At which order in the interaction does each density-matrix bound fail? Phosphirane (C₂H₅P), (6e, 6o)

The model geometry is Cs, with these bond lengths in Å: C1–C2 1.49; each C–P 1.86; C1–H1, C2–H4 1.09; C1–H2, C2–H3 1.09; P–H5 1.43. Angles: H1–C1–C2 118°, H2–C1–C2 118°, H5–P–C1 95°. Dihedrals: P–C1–C2–H3 −107°, H1–C1–C2–P −110°, H5–P–C1–C2 about −92°. H is the Coulomb Hamiltonian of 6 electrons in the 6 active orbitals of a ¹A′ CASSCF/def2-SVP solution, with 13 inner orbitals (9 a′, 4 a″) kept full. The orbitals listed are the canonical Hartree–Fock orbitals of this H. This finite model is defined by its integrals in double precision, and its lower bounds say nothing about the continuum.

Orbitals (Cs labels; main atomic weights):
1 (a′): σ(C–C, C–H); C 2p 47%, H2/H3 1s 28%
2 (a″): σ(C1–H2, C2–H3); H2/H3 1s 47%, C 2p 39%
3 (a′): σ(C1–C2); C 2p 84%, H2/H3 1s 13%
4 (a′): σ*(C1–H2, C2–H3); H2/H3 1s 55%, C 2p 24%
5 (a″): σ*(C1–C2); C 2p 45%, C 2s 35%
6 (a″): σ*(C–C, C–H); C 2p 58%, H2/H3 1s 36%

The determinant Φ with occupations |222000⟩ lies at −419.1824 hartree. E is H's lowest singlet eigenvalue, in millihartree (mEh) from there, and −E will be called the correlation energy. Now let F be Φ's Fock operator and H(λ) = F + λ(H − F), with integrals again in double precision. E(λ) is its lowest singlet eigenvalue minus ⟨Φ|H(λ)|Φ⟩. How do the lower bounds on E(λ)/λ² depend on λ?

Energy bounds are rounded outwards (lower ones down, upper ones up). The gaps and percentages that follow come from the printed numbers, and are rounded up where marked ≤.

⟨H⟩ is linear in the one- and two-electron density matrices (the moments), so its minimum under conditions that every state obeys is a lower bound, here certified in interval arithmetic. The minimizing moments are called the optimum. With annihilators a, occupations n = a†a and their total N, ⟨B†B⟩ ≥ 0 for any linear combination B of monomials aa (D), a†a† (Q) or a†a (G). For aaa (T1) or a†aa (T2), the three-electron terms cancel in ⟨B†B + BB†⟩ ≥ 0. The moments are spin-invariant, and obey the sum rules ⟨X(N − 6)⟩ = ⟨XS_z⟩ = 0 for X = 1 or a†a.

The orbital energies are −741, −615, −549, 690, 696, 785 mEh. As λ → 0, E/λ² tends to the MP2 energy. In it, moving electrons i,j → a,b gives −c(x² + y² − xy)/Δ, with the repulsion integrals x = (i,a|j,b) and y = (i,b|j,a), the rise Δ in orbital energies, and c = 1, 2 or 4 orderings of the indices. The largest terms are:
1,2 → 4,5: (1,4|2,5) = 51 and (1,5|2,4) = 55, so −4×(51² + 55² − 51×55)/2742 = −4.1
2,3 → 4,6: (2,4|3,6) = 55 and (2,6|3,4) = 46, so −4×(55² + 46² − 55×46)/2639 = −4.0
1,3 → 5,6: (1,5|3,6) = 58 and (1,6|3,5) = 16, so −4×(58² + 16² − 58×16)/2771 = −3.9
1,2 → 4,6: (1,4|2,6) = −53 and (1,6|2,4) = −40, so −4×(53² + 40² − 53×40)/2831 = −3.2
1,1 → 5,5: (1,5|1,5) = 87, so −87²/2874 = −2.6
2,2 → 4,4: (2,4|2,4) = 79, so −79²/2610 = −2.4
3,3 → 6,6: (3,6|3,6) = 80, so −80²/2668 = −2.4
From unrounded integrals, all terms add up to −36.39 (uncertified).

Bounds on E/λ², from above by the numerically exact full-CI state Ψ, with each gap as a share of that correlation energy. Pauli caps each spin orbital at one electron, and – was not solved.
λ | weight of Φ | upper | D+Pauli | DQ | DG | DQG | DQG+T1 | DQG+T1+T2
1/32 | 0.99999 | −36.7271 | −31104 (84590%) | −119.0 (224%) | −38.95 (6.1%) | −38.070 (3.7%) | −36.7907 (0.17%) | –
1/16 | 0.99995 | −37.0731 | −15807 (42537%) | −119.5 (222%) | −39.32 (6.1%) | −38.433 (3.7%) | −37.1355 (0.17%) | –
1/8 | 0.9998 | −37.7854 | −8163 (21504%) | −120.4 (219%) | −40.08 (6.1%) | −39.183 (3.7%) | −37.8463 (0.16%) | −37.7856 (≤ 0.00053%)
1/4 | 0.9990 | −39.2974 | −4348 (10964%) | −122.5 (212%) | −41.71 (6.1%) | −40.783 (3.8%) | −39.3592 (0.16%) | −39.2980 (0.0015%)
1/2 | 0.9954 | −42.7267 | −2448 (5629%) | −126.9 (197%) | −45.42 (6.3%) | −44.437 (4.0%) | −42.8157 (0.21%) | −42.7304 (0.0087%)
1 | 0.973 | −51.8522 | −1499 (2791%) | −140.1 (170%) | −55.42 (6.9%) | −54.25 (4.6%) | −52.143 (0.56%) | −51.8918 (0.076%)
2 | 0.679 | −92.741 | −1035 (1016%) | −830 (795%) | −99.50 (7.3%) | −98.43 (6.1%) | −94.90 (2.3%) | −93.491 (0.81%)
−1/2 | 0.9974 | −31.7094 | −2651 (8260%) | −116.7 (268%) | −33.594 (5.9%) | −32.868 (3.7%) | −31.8192 (0.35%) | −31.7102 (0.0025%)
−1 | 0.992 | −28.1081 | −1530 (5343%) | −120.9 (330%) | −29.804 (6.0%) | −29.194 (3.9%) | −28.2886 (0.64%) | −28.1112 (0.011%)
seconds at λ = 1 | – | – | 0.02 | 0.02 | 0.05 | 0.07 | 0.1 | 0.5

If a gap in E goes as λᵖ, then doubling λ multiplies the gap in E/λ² by 2ᵖ⁻².
conditions | λ | p
D+Pauli | 1/32 to 1/16 | 2 + log₂(15769.9269/31067.2729) = 1.0
DQ | 1/32 to 1/16 | 2 + log₂(82.4269/82.2729) = 2.0
DG | 1/32 to 1/16 | 2 + log₂(2.2469/2.2229) = 2.0
DQG | 1/32 to 1/16 | 2 + log₂(1.3599/1.3429) = 2.0
DQG+T1 | 1/32 to 1/16 | 2 + log₂(0.0624/0.0636) = 2.0
DQG+T1+T2 | 1/2 to 1 | 2 + log₂(0.0396/0.0037) = 5.4
To judge by these couplings: D+Pauli fails already at first order; DQ, DG, DQG and DQG+T1 get the second-order (MP2) term wrong; DQG+T1+T2 has an error that falls much faster than λ².

An eigenvalue is the least value of a condition's mean square over B with coefficients of norm 1. These are uncertified, like the moments below (– if above −10⁻⁵).
λ | 1/8 | 1/4 | 1/2 | 1 | 2 | −1/2 | −1
G at the DQ optimum | −0.0021 | −0.0086 | −0.037 | −0.16 | −2.0 | −0.042 | −0.17
T1 at the DQG optimum | −0.00003 | −0.00011 | −0.00047 | −0.0023 | −0.028 | −0.00041 | −0.0011
T2 at the DQG optimum | −0.00005 | −0.00017 | −0.00064 | −0.0035 | −0.038 | −0.00066 | −0.0025

At λ = 1/4, the DQ optimum violates G, for example on orbitals 4 [σ*(C1–H2, C2–H3)] and 6 [σ*(C–C, C–H)]. Take B₁ = a†₆↑a₄↓ and B₂ = a†₄↑a₆↓.
rounded mean of | Ψ | DQ
B₁†B₁ = n₄↓(1−n₆↑) = n₄↓ − n₄↓n₆↑ | 0.0002 | −0.0002
B₂†B₂ = (1−n₄↑)n₆↓ = n₆↓ − n₄↑n₆↓ | 0.0002 | −0.0002
B₁†B₂ = a†₄↓a₆↑a†₄↑a₆↓ = −a†₄↑a†₄↓a₆↓a₆↑ | −0.0001 | −0.0007
The last column's −0.0002 for B₁ is already impossible, and the cross term makes it worse. For B = B₁ + B₂, ⟨B†B⟩ = −0.0002 − 0.0002 − 2×0.0007 = −0.0018, against 0.0002 in Ψ.

At λ = 1/4, the DQG optimum violates T1, for example on orbitals 3 [σ(C1–C2)], 4 [σ*(C1–H2, C2–H3)], 5 [σ*(C1–C2)] and 6 [σ*(C–C, C–H)]. Take B₁ = a₅↑a₄↓a₃↑ and B₂ = a₆↑a₄↓a₃↑ (braces are anticommutators).
rounded mean of | Ψ | DQG
{B₁†, B₁} = n₃↑n₄↓n₅↑ + (1−n₃↑)(1−n₄↓)(1−n₅↑) = 1 − n₃↑ − n₄↓ − n₅↑ + n₃↑n₄↓ + n₃↑n₅↑ + n₄↓n₅↑ | 0.00022 | 0.00015
{B₂†, B₂} = n₃↑n₄↓n₆↑ + (1−n₃↑)(1−n₄↓)(1−n₆↑) | 0.00022 | 0.00009
{B₁†, B₂} = [n₃↑n₄↓ − (1−n₃↑)(1−n₄↓)]a†₅↑a₆↑ = −(1 − n₃↑ − n₄↓)a†₅↑a₆↑ | −0.00017 | −0.00017
In the last column the cross term's size exceeds the Cauchy–Schwarz limit √(0.00015×0.00009) = 0.00012. For B = B₁ + B₂, ⟨B†B + BB†⟩ = 0.00015 + 0.00009 − 2×0.00017 = −0.00010, against 0.00010 in Ψ.

At λ = 1/4, the DQG optimum violates T2, for example on orbitals 1 [σ(C–C, C–H)], 3 [σ(C1–C2)], 4 [σ*(C1–H2, C2–H3)] and 5 [σ*(C1–C2)]. Take B₁ = a†₄↓a₅↑a₃↑ and B₂ = a†₄↓a₅↑a₁↑.
rounded mean of | Ψ | DQG
{B₁†, B₁} = n₃↑(1−n₄↓)n₅↑ + (1−n₃↑)n₄↓(1−n₅↑) = n₄↓ − n₃↑n₄↓ + n₃↑n₅↑ − n₄↓n₅↑ | 0.000227 | 0.000221
{B₂†, B₂} = n₁↑(1−n₄↓)n₅↑ + (1−n₁↑)n₄↓(1−n₅↑) | 0.000228 | 0.000131
{B₁†, B₂} = [(1−n₄↓)n₅↑ − n₄↓(1−n₅↑)]a†₃↑a₁↑ = −(n₄↓ − n₅↑)a†₃↑a₁↑ | −0.000170 | −0.000200
In the last column the cross term's size exceeds the Cauchy–Schwarz limit √(0.000221×0.000131) = 0.000170. For B = B₁ + B₂, ⟨B†B + BB†⟩ = 0.000221 + 0.000131 − 2×0.000200 = −0.000048, against 0.000115 in Ψ.

At λ = 2, the DQ optimum violates G, for example on orbitals 1 [σ(C–C, C–H)] and 6 [σ*(C–C, C–H)]. For B = a†₁↑a₆↑, B†B = (1−n₁↑)n₆↑ = n₆↑ − n₁↑n₆↑ has the mean 0.028 in Ψ, but −0.493 in that optimum.

At λ = −1, the DG optimum violates Q, for example on orbitals 2 [σ(C1–H2, C2–H3)], 3 [σ(C1–C2)] and 6 [σ*(C–C, C–H)]. Take B₁ = a†₆↑a†₆↓, B₂ = a†₂↑a†₂↓ and B₃ = a†₃↑a†₃↓.
rounded mean of | Ψ | DG
B₁†B₁ = (1−n₆↑)(1−n₆↓) = 1 − n₆↑ − n₆↓ + n₆↑n₆↓ | 0.99595 | 0.99653
B₂†B₂ = (1−n₂↑)(1−n₂↓) = 1 − n₂↑ − n₂↓ + n₂↑n₂↓ | 0.00121 | 0.00203
B₃†B₃ = (1−n₃↑)(1−n₃↓) = 1 − n₃↑ − n₃↓ + n₃↑n₃↓ | 0.00172 | 0.00117
B₁†B₂ = a₆↓a₆↑a†₂↑a†₂↓ = a†₂↑a†₂↓a₆↓a₆↑ | 0.01697 | 0.02455
B₁†B₃ = a₆↓a₆↑a†₃↑a†₃↓ = a†₃↑a†₃↓a₆↓a₆↑ | 0.02397 | 0.03005
B₂†B₃ = a₂↓a₂↑a†₃↑a†₃↓ = a†₃↑a†₃↓a₂↓a₂↑ | 0.00075 | −0.00045
For B = B₁ − 11B₂ − 17B₃, the last column gives ⟨B†B⟩ = 0.99653 + 121×0.00203 + 289×0.00117 − 22×0.02455 − 34×0.03005 − 374×0.00045 = −0.14981, against 0.73162 in Ψ.

The DQ gap is 25 times the DG gap with repulsion (λ = 1), and 55 times it with attraction (λ = −1).